Flux 0 or π in the extended Hubbard model on a chain with four-rings and five sites per cell

Spin-½ electrons move on an infinite one-dimensional lattice with sites A, B, C, D and E in each cell. Each cell's bonds, with the far end's cell offset in brackets, are of two types:
  α: A–D, A–E, B–D, B–E
  β: C–E, C–D(1)
Coordination numbers are 2 for A, B and C, and 3 for D and E.

  H = Σ_bonds [−t T_ij + V n_i n_j] + Σ_sites U d_i,

with T_ij = Σ_σ (c†_iσ c_jσ + h.c.), n_i = n_i↑ + n_i↓ and d_i = n_i↑ n_i↓. Here t = 1, V = 1 and U = 8. In a second model t has the opposite sign on B–E, in every cell. Which has the lower ground-state energy per site e, at n = 4/5, 1, 6/5, 8/5 and 9/5 electrons per site?

Bounds are rounded outwards (lower ones down, upper ones up), and a tiny safety margin can shift even round values. Gaps come from the printed numbers.

Only the product of signs around a ring matters. The mean diagonal element of the k-th power of the matrix −t_ij sums closed walks of k steps. For k = 2 to 6 it is 2.4, 0, 11.2, 0 and 57.6 in the first model, and 2.4, 0, 8, 0 and 28.8 in the second, so rings of four sites tell them apart.

Lower bounds come from Anderson's argument. In a symmetry-averaged state equivalent terms have equal means, so one cell of H − μ Σ n_i has the same mean as any cluster operator h with the same total coefficient for each type of term. That mean is at least the lowest level of h over all particle numbers. The equivalent sites are A ~ B and D ~ E. In the second model the symmetries may change signs of c, so within a type a hopping on a reversed bond counts with a minus sign. The coefficients are optimized on the sites A0 B0 C0 E0, and then on A0 B0 C0 D0 E0 A1 B1 D1, there with T_ij and S_i·S_j allowed on further pairs (S_i the spin at i), in 15 s a point. Sites are named by position, so B1 is site B of cell 1. Upper bounds are from matrix-product states of bond dimension up to 56. The gap between the two is given relative to the energy that the upper bound gains over uncorrelated sites, filled at random so as to minimize just the on-site terms.

For the first model at n = 6/5, with sites numbered from 1 as listed, the coefficients on four sites, at μ = 8.944, round to
  h = −4(T_14 + T_24)/2 − 2 T_34 + 16(d_1 + d_2)/2 + 8 d_3 + 16 d_4 + 4(n_1 n_4 + n_2 n_4)/2 + 2 n_3 n_4 − 17.888(n_1 + n_2)/2 − 8.944 n_3 − 17.888 n_4.
With 0, 1, 2, … electrons the lowest levels are about 0.00, −19.07, −29.21, −35.57, −41.555, −41.554, −40.91, −36.97, −25.44. The proved minimum gives e ≥ [−41.5548 + 8.944 × 6]/5 ≥ 2.4218.

The table's other lower bounds, including all those on 8 sites, come from separate certificates that are not shown. Unless stated otherwise, what follows uses the better lower bound in each row.
n | model | lower bound, 4 sites | lower bound, 8 sites | upper bound | uncorrelated sites | gap
4/5 | first | −0.1362 | −0.0121 | 0.0262 | 0.7680 | 5.2%
4/5 | second | −0.1362 | −0.0479 | −0.0210 | 0.7680 | 3.4%
1 | first | 0.6357 | 0.7878 | 0.7996 | 1.2000 | 2.9%
1 | second | 0.6357 | 0.7597 | 0.7667 | 1.2000 | 1.6%
6/5 | first | 2.4218 | 2.5489 | 2.6021 | 3.3280 | 7.3%
6/5 | second | 2.4218 | 2.4950 | 2.5118 | 3.3280 | 2.1%
8/5 | first | 6.7693 | 6.8263 | 6.8333 | 7.8720 | 0.67%
8/5 | second | 6.7693 | 6.8630 | 6.8644 | 7.8720 | 0.14%
9/5 | first | 9.6707 | 9.6992 | 9.7074 | 10.2880 | 1.4%
9/5 | second | 9.6707 | 9.7601 | 9.7609 | 10.2880 | 0.15%

The second energy minus the first lies, at
  n = 4/5: between −0.0479 − 0.0262 = −0.0741 and −0.0210 + 0.0121 = −0.0089, so the second model is lower.
  n = 1: between 0.7597 − 0.7996 = −0.0399 and 0.7667 − 0.7878 = −0.0211, so the second model is lower.
  n = 6/5: between 2.4950 − 2.6021 = −0.1071 and 2.5118 − 2.5489 = −0.0371, so the second model is lower.
  n = 8/5: between 6.8630 − 6.8333 = 0.0297 and 6.8644 − 6.8263 = 0.0381, so the first model is lower.
  n = 9/5: between 9.7601 − 9.7074 = 0.0527 and 9.7609 − 9.6992 = 0.0617, so the first model is lower.
The 4-site bound has no ring in it, so it cannot tell the models apart. By continuity the two energies cross between n = 6/5 and 8/5.